Casimir inequalities for the spin-½ Heisenberg checkerboard ladder

Each cell n ∈ ℤ has spins aₙ, bₙ, cₙ and dₙ of length ½ (ħ = 1), and

H = Σₙ [4 (aₙ·cₙ + bₙ·dₙ + cₙ·aₙ₊₁ + dₙ·bₙ₊₁ + aₙ·bₙ + cₙ·dₙ) + aₙ·dₙ + bₙ·cₙ].

Bound the ground-state energy per cell, e, in exact rationals by adding angular momenta.

Bounds and percentage ranges are rounded outwards (lower ends down, upper ends up). The gap and percentages come from the printed bounds.

Averaged over n, let x = ⟨aₙ·cₙ + bₙ·dₙ⟩/2, y = ⟨cₙ·aₙ₊₁ + dₙ·bₙ₊₁⟩/2, z = ⟨aₙ·bₙ + cₙ·dₙ⟩/2 and u = ⟨aₙ·dₙ + bₙ·cₙ⟩/2, so that e = 8x + 8y + 8z + 2u. A block here is two groups of spins, with one coupling inside each and one between them. The pairs in a group of total length A add up to [A(A + 1) − Σs(s + 1)]/2, and groups of lengths A ≥ B have a scalar product in [−B(A + 1), AB]. A block's lowest level, averaged over its images under the lattice's symmetries, is a linear inequality on the means, and a linear program combines these.

Single bonds give x ≥ −3/4, y ≥ −3/4, z ≥ −3/4 and u ≥ −3/4, so e ≥ −6 − 6 − 6 − 3/2 = −39/2 = −19.5.

Blocks of three spins:
- c₁·(a₁ + a₂) ≥ −½×(1 + 1), so x + y ≥ −1 (the last optimum had −3/2).
- a₁·(b₁ + c₁) ≥ −½×(1 + 1), so x + z ≥ −1 (was −3/2).
- (a₁ + b₁ + c₁)² ≥ 3/4 (spin ½ or more) puts its three pairs' sum at or above (3/4 − 3×3/4)/2, so x + z + u ≥ −3/4 (was −9/4).
- c₁·(d₁ + a₂) ≥ −½×(1 + 1), so y + z ≥ −1 (was −3/2).
Then e = 4(x + y) + 2(x + z) + 2(x + z + u) + 4(y + z) ≥ −4 − 2 − 3/2 − 4 = −23/2 = −11.5. An optimal point is x = −1/2, y = −1/2, z = −1/2, u = 1/4.

Blocks of four spins:
- c₁·(a₁ + d₁ + a₂) ≥ −½×(3/2 + 1), so x + y + z ≥ −5/4 (was −3/2).
Then e = 2(x + y) + 4(x + y + z) + 2(x + z + u) + 2(y + z) ≥ −2 − 5 − 3/2 − 2 = −21/2 = −10.5. An optimal point is x = −1/4, y = −3/4, z = −1/4, u = −1/4. Such blocks of five or six gain nothing in x, y, z and u alone.

Bring in the uncoupled p = ⟨cₙ·bₙ₊₁ + dₙ·aₙ₊₁⟩/2 and q = ⟨aₙ·aₙ₊₁ + bₙ·bₙ₊₁ + cₙ·cₙ₊₁ + dₙ·dₙ₊₁⟩/4, which must cancel in the end:
- With a₁ + d₁ + a₂ of length ½ or 3/2, 3 c₁·(a₁ + d₁ + a₂) + a₁·d₁ + a₁·a₂ + d₁·a₂ is at least −9/4 − 3/4 = −3 or −15/4 + 3/4 = −3, so 3x + 3y + 3z + u + p + q ≥ −3.
- With a₁ + d₁ of length 0 or 1, −2 a₂·(a₁ + d₁) + a₁·d₁ is at least 0 − 3/4 = −3/4 or −1 + 1/4 = −3/4, so u − 2p − 2q ≥ −3/4.
Then e = 4(x + y + z) + (4/3)(3x + 3y + 3z + u + p + q) + (2/3)(u − 2p − 2q) ≥ −5 − 4 − 1/2 = −19/2 = −9.5. An optimal point is x = −3/4, y = −1/4, z = −1/4, u = 1/4, p = 1/4, q = 1/4.

All two-group blocks of up to six among seven consecutive spins (ordered a₁, b₁, c₁, d₁, a₂, …), with 11 unknowns, stay at −19/2. The uncoupled p and q were picked with hindsight, by trying subsets of the means in this program's certificate.

From above, take products of blocks in which two groups at full length are coupled to their least total spin. The projection theorem gives the moments, and a bond between blocks has their product. Periods of 1 and 2 cells were searched.
- Single spins, repeated every cell: point a₁, d₁ up and b₁, c₁ down. Then x = −1/4, y = −1/4, z = −1/4 and u = 1/4, so e ≤ −11/2 = −5.5.
- Pairs, repeated every cell: couple a₁ with b₁ to a singlet, so that ⟨a₁·b₁⟩ = −3/4; likewise c₁ with d₁. Then x = 0, y = 0, z = −3/4 and u = 0, so e ≤ −6.
- Up to four spins, repeated every cell: couple c₁ + b₂ (spin 1) with d₁ + a₂ (spin 1) to a singlet, so that, for example, ⟨c₁·d₁⟩ = −1/2. Then x = 0, y = −1/2, z = −1/2 and u = 0, so e ≤ −8.

Numerically, weighted clusters of 13 spins certify e ≥ −8.901 (0.7 s for the best cluster tried), and a matrix-product state of bond dimension 32 certifies e ≤ −8.839 (0.7 s). The gap between the rational bounds −19/2 and −8 is 1.50, about 17% of |e| ≈ 8.839. By the numerical bounds, the rational lower bound's own error is 39 to 45% of that gap.

The matrix-product state has x = −0.31210, y = −0.38386, z = −0.45781, u = 0.19513, p = 0.21950 and q = 0.13280 (uncertified). Its excess over −19/2 is the sum of each inequality's slack times its multiplier:

inequality | slack | multiplier | product
x + y + z ≥ −5/4 | 0.09623 | 4 | 0.3849
3x + 3y + 3z + u + p + q ≥ −3 | 0.08612 | 4/3 | 0.1148
u − 2p − 2q ≥ −3/4 | 0.24053 | 2/3 | 0.1604

These products, from the rounded means, add up to 0.6601.

With coupling J on the u bonds, e = 8x + 8y + 8z + 2Ju. Keep to coupled pairs. Other blocks then matter too:
- c₁·(b₁ + a₂) ≥ −½×(1 + 1), so y + u ≥ −1.

J | optimal x, y, z, u | e ≥
0 to 8 | −1/4, −3/4, −1/4, −1/4 | −10 − (1/2)J
8 to 16 | 1/4, −1/4, −1/4, −3/4 | −2 − (3/2)J